Delsarte–Yudin bounds for 126 particles on the sphere S⁵ with the Riesz repulsion 1/√r

N = 126 classical particles lie on the unit sphere in ℝ⁶, and r is the chord between two. The energy E sums 1/√r over all 7875 pairs, and E₀ is its minimum.

Bounds are rounded outwards (lower ones down, upper ones up). Gaps come from the printed bounds.

With t = x·y = 1 − r²/2, a pair has f(t) = 1/(2 − 2t)^(1/4). The zonal polynomials of S⁵ are P₁ = t, P₂ = (6t² − 1)/5, P₃ = (8t³ − 3t)/5, P₄ = (80t⁴ − 48t² + 3)/35, P₅ = (24t⁵ − 20t³ + 3t)/7, P₆ = (112t⁶ − 120t⁴ + 30t² − 1)/21, P₇ = (128t⁷ − 168t⁵ + 60t³ − 5t)/15, … By the addition theorem, each structure factor S_k = 1 + (1/63) Σ_pairs P_k(t) is a sum of squares. For h = Σ c_k P_k,
E = 7938 c₀ − 63 h(1) + Σ_pairs (f − h) + 63 Σ_(k≥1) c_k S_k,
so E₀ ≥ 7938 c₀ − 63 h(1) if h ≤ f and c₁, c₂, … ≥ 0.

Where should h touch f? The uniform moments are ⟨t^j⟩ = 0, 1/6, 0, 1/16, 0, 1/32, 0, 7/384, … If S₁ to S_m vanished, a particle's 125 partners would have Σ t^j = 126⟨t^j⟩ − 1 = −1, 20, −1, 55/8, −1, 47/16, −1, 83/64, … up to j = m. Rule m, the Gauss or Radau quadrature for these sums, puts w partners at each root t of a polynomial. As f's derivatives are nonnegative, its Hermite interpolant there is an h ≤ f. Each has c_k ≥ 0, and proves E₀ ≥ 63 Σ w f. The last column is the rule's own 1 + Σ w P_(m+1)(t), which no real configuration can make negative. All entries are calculated from the unrounded t and w.
m | polynomial | t (w) | f(t) | lower bound | S_(m+1)
1 | 125t + 1 | −0.008 (125) | 0.8392 | 6608 | −24
2 | (t + 1)(124t − 19) | −1 (17.48), 0.153 (107.52) | 0.7071, 0.8766 | 6716.6 | −26
3 | 119t² + 5t − 19 | −0.421 (60.47), 0.379 (64.53) | 0.7702, 0.9473 | 6785.2 | −8.3
4 | (t + 1)(152t² − 28t − 19) | −1 (4.3), −0.273 (71.04), 0.457 (49.66) | 0.7071, 0.7916, 0.9798 | 6799.7 | −8.3
5 | 264t³ + 40t² − 89t − 5 | −0.635 (24.6), −0.055 (66.44), 0.539 (33.96) | 0.7436, 0.8297, 1.021 | 6808.52 | −2.6
6 | (t + 1)(160t³ − 8t² − 48t + 1) | −1 (1.24), −0.534 (33), 0.021 (61.33), 0.563 (29.44) | 0.7071, 0.7556, 0.8453, 1.034 | 6810.123 | −0.98
7 | 280t⁴ + 200t³ − 108t² − 60t + 3 | −0.855 (4.06), −0.474 (34.45), 0.046 (58.16), 0.569 (28.33) | 0.7205, 0.7631, 0.8510, 1.038 | 6810.367 | 3.7
At m = 8, the rule has a root outside (−1, 1). Rule 7 has S₉ = 3.3, S₁₀ = −1.7, S₁₁ = −0.095, S₁₂ = 1.9, S₁₃ = 1.1.

For an explicit h of degree 7, round the nodes to −0.85, −0.85, −0.45, −0.45, 0.05, 0.05, 0.55, 0.55 (doubled where h is tangent). Calculated unrounded and shown to 7 decimals, f's divided differences are
order 0: 0.7210237, 0.7210237, 0.766303, 0.766303, 0.8517489, 0.8517489, 1.0266901, 1.0266901
order 1: 0.0974356, 0.113198, 0.1321212, 0.170892, 0.2241445, 0.3498823, 0.5703834
order 2: 0.0394059, 0.047308, 0.0775415, 0.106505, 0.2514757, 0.4410021
order 3: 0.019755, 0.0335929, 0.0579269, 0.1449707, 0.3790528
order 4: 0.0153754, 0.0270379, 0.0870438, 0.2340821
order 5: 0.0129583, 0.0428614, 0.1470383
order 6: 0.0213593, 0.0744121
order 7: 0.0378948
h = 0.7210237 + 0.0974356(t + 0.85) + 0.0394059(t + 0.85)² + 0.019755(t + 0.85)²(t + 0.45) + 0.0153754(t + 0.85)²(t + 0.45)² + 0.0129583(t + 0.85)²(t + 0.45)²(t − 0.05) + 0.0213593(t + 0.85)²(t + 0.45)²(t − 0.05)² + 0.0378948(t + 0.85)²(t + 0.45)²(t − 0.05)²(t − 0.55)
= 0.8408926 + 0.2103613t + 0.1304894t² + 0.092258t³ + 0.0781851t⁴ + 0.0975251t⁵ + 0.0952542t⁶ + 0.0378948t⁷
= 0.8705041 + 0.2673887 P₁ + 0.1776007 P₂ + 0.1232583 P₃ + 0.0788564 P₄ + 0.0429514 P₅ + 0.0178602 P₆ + 0.0044408 P₇.
Here f − h = (t + 0.85)²(t + 0.45)²(t − 0.05)²(t − 0.55)² f⁽⁸⁾(ξ)/40320 ≥ 0, h(1) = 1.582861 and E₀ ≥ 6810.34.

Rule 7 violates S₁₀ ≥ 0. Linear programs go further, with h ≤ f proved in interval arithmetic.
degree | k > 7 held at S_k ≈ 0 | nearest shells t (w) with w ≥ 0.01, uncertified | lower bound | next S_k ≤ −0.002 (k ≤ 24) | seconds
10 | 10 | −0.435 (31.68), 0.054 (56.75), 0.569 (28.13) | 6810.394 | S₁₁ = −1.6 | 0.06
11 | 10, 11 | −0.262 (20.76), 0.075 (50.94), 0.571 (27.73) | 6810.434 | – | 0.07

The best of 474 numerical descents has, numerically, 2 kinds of site (72 + 54). Its pairs lie at t = −1 (×63), −0.612 (×864), −1/2 (×990), −1/4 (×432), 0 (×3240), 1/4 (×432), 1/2 (×990), 0.612 (×864), where f = 0.7071, 0.7462, 0.7598, 0.7953, 0.8409, 0.9036, 1.000, 1.066 (at the unrounded t). Its verified energy gives 6810.434 ≤ E₀ ≤ 6810.724. Random positions average 6867.44, so the correlation energy (the amount that the upper bound saves) is 56.72. Relative to the correlation energy, the gap is 357% at degree 1, 166% at 2, 45% at 3, 19% at 4, 3.9% at 5, 1.1% at 6, 0.63% at 7, 0.58% at 10 and 0.51% at 11.

Of the remaining gap of 0.290, Σ (f − h) supplies 86.9% (all shares are uncertified, and from unrounded values). Here the trial's pairs are assigned to the relaxed optimum's nearest shell in t:
r | partners, relaxed | partners, trial | share of gap
0.926 | 27.7 | 29.43 | 69.2%
1.360 | 50.9 | 58.29 | 13.9%
1.589 | 20.8 | 6.86 | under 0.1%
1.773 | 24.0 | 29.43 | 1.3%
1.972 | 1.60 | 1 | 2.5%
The S_k supply 13.1%. Forbidding P_k at degree 11 adds the last column to the relative gap. A 0 means zero within the solvers' tolerance.
k | c_k | relaxed S_k | trial S_k | share of gap | loss
1 | 0.268 | 0 | 0 | 0% | 1400%
2 | 0.178 | 0 | 0 | 0% | 302%
3 | 0.125 | 0 | 0 | 0% | 129%
4 | 0.0807 | 0 | 0 | 0% | 39%
5 | 0.0445 | 0 | 0 | 0% | 15%
6 | 0.0188 | 0 | 0.018 | 7.3% | 2.6%
7 | 0.00459 | 0 | 0 | 0% | 0.24%
8 | 0 | 4.2 | 5.1 | 0% | 0
9 | 0 | 1.6 | 0 | 0% | 0
10 | 0.000782 | 0 | 0.34 | 5.8% | 0.11%
11 | 0.000690 | 0 | 0 | 0% | 0.070%

No slack term can exceed the gap, so a ground state has every r ≥ 0.31 (by interval bounds on the last f − h; the trial's least is 0.880) and S₁ ≤ 0.290/(63c₁) ≤ 0.018, or |Σx| ≤ 1.6.